Free energy of a mixed-spin Heisenberg cluster of seven sites

Quantum spins a, b, c, d, e, g of size 1 and f of size 1/2 have H = ΣJ S·S′ = −(a·e + b·e + c·e + d·e) + a·f + b·f + c·f + d·f + e·f + f·g. With ħ and Boltzmann's constant 1, bound F = −T ln Z at T = 2.

Bounds are rounded outwards (lower ones down, upper ones up), and the gaps between them come from the printed numbers.

There are 3⁶ × 2 = 1458 states. With X = S(S + 1) = 2 and 3/4, the means mₙ of Hⁿ over them are m₁ = 0, m₂ = ΣJ²XX′/3 = (4×2² + 6×(3/4)×2)/3 = 25/3 and, with four triangles, aef, bef, cef and def, m₃ = (2/3)ΣΠ(JX) − ΣJ³XX′/6 = (2/3)(−4×3) − (−7)/6 = −41/6. Exact integer traces give the next ones as 2449/12, −25195/72, 1017055/144, −4710223/288.

Adding angular momenta, −e·(a + b + c + d) ≥ −4 and f·(a + b + c + d + e + g) ≥ −7/2, so H ≥ −15/2. Likewise −e·(a + b + c + d) ≤ 5 and f·(a + b + c + d + e + g) ≤ 3, so H ≤ 8.

Z/1458 is the mean over the spectrum of φ(x) = exp(−(1/2)x), whose derivatives alternate in sign. A Gauss, Radau or Lobatto rule replaces the spectrum by a few weighted nodes with the same first K moments. It fixes none, one or both of those two ends as nodes, and the others are the roots of an orthogonal polynomial. By Hermite's remainder it overestimates Z if it has a node at −15/2, and otherwise underestimates it.
K = 2: Radau gives (4/31) φ(−15/2) + (27/31) φ(10/9) ≈ 5.487 + 0.500, so F ≥ −18.149.
   Radau gives (192/217) φ(−25/24) + (25/217) φ(8) ≈ 1.4895 + 0.0021, so F ≤ −15.369.
K = 3: Lobatto gives 0.08395 φ(−15/2) + 0.8602 φ(33/155) + 0.05581 φ(8) ≈ 3.570 + 0.773 + 0.001, so F ≥ −17.508.
   Gauss, from the roots of 150x² + 123x − 1250, gives 0.42969 φ(−3.3257) + 0.5703 φ(2.506) ≈ 2.266 + 0.163, so F ≤ −16.344.
K = 4: Radau, from the roots of 12530x² − 24565x − 65706, gives 0.04702 φ(−15/2) + 0.5932 φ(−1.511) + 0.3598 φ(3.471) ≈ 1.999 + 1.263 + 0.063, so F ≥ −16.973.
   Radau, from the roots of 9334x² + 26235x − 58428, gives 0.284568 φ(−4.27496) + 0.689584 φ(1.46427) + 0.0258475 φ(8) ≈ 2.4126 + 0.3316 + 0.0005, so F ≤ −16.588.
K = 5: Lobatto, from the roots of 1619082x² + 113285x − 9190212, gives 0.0354587 φ(−15/2) + 0.43716 φ(−2.4177) + 0.5124 φ(2.348) + 0.01499 φ(8) ≈ 1.5077 + 1.4643 + 0.1584 + 0.0003, so F ≥ −16.853.
   Gauss, from the roots of x³ + 0.973668x² − 23.6916x − 1.28057, gives 0.156021 φ(−5.35401) + 0.6477 φ(−0.05394) + 0.1963 φ(4.434) ≈ 2.2688 + 0.6654 + 0.0214, so F ≤ −16.737.
K = 6: Radau, from the roots of x³ − 2.2443x² − 17.383x + 15.594, gives 0.02472 φ(−15/2) + 0.2543 φ(−3.663) + 0.6000 φ(0.8401) + 0.1210 φ(5.067) ≈ 1.051 + 1.588 + 0.394 + 0.010, so F ≥ −16.796.
   Radau, from the roots of x³ + 3.35767x² − 16.9909x − 16.2037, gives 0.11495 φ(−5.8041) + 0.5526 φ(−0.8475) + 0.3238 φ(3.294) + 0.008601 φ(8) ≈ 2.093 + 0.844 + 0.062 + 0.0002, so F ≤ −16.766.

Twenty traces took 0.9 s. Gaps are relative to −T ln 1458 − F, which is 2.21 at the last row's midpoint, and K = 11 is skipped.
K | F ≥ | F ≤ | gap
6 | −16.796 | −16.766 | 1.4%
7 | −16.7849 | −16.7783 | 0.30%
8 | −16.7818 | −16.7804 | 0.063%
9 | −16.78138 | −16.78115 | 0.010%
10 | −16.781276 | −16.781237 | 0.0018%
12 | −16.78125990 | −16.78125906 | 3.8×10⁻⁵%
For the lower bound at K = 6, the bond-by-bond floor −10 gives −16.822.

The susceptibility has χT = tr M²e^(−H/T)/Z, with M = ΣSᶻ. The same rules bound that trace, on the spectrum weighted by M², and it is divided by the opposite bound on Z. The mean of M² over all states is ΣX/3 = 17/4, that of M²H is (2/9)ΣJXX′ = −14/9, and higher powers of H give 1543/36, −5527/72, 563581/432, −1073303/288. With K = 12:
T | F ≥ | F ≤ | χT ≥ | χT ≤
8 | −58.817 | −58.816 | 4.505 | 4.506
4 | −30.241 | −30.240 | 4.891 | 4.892
2 | −16.782 | −16.781 | 5.983 | 5.984
1 | −11.131 | −11.130 | 8.130 | 8.137
1/2 | −8.98 | −8.95 | 9.93 | 10.67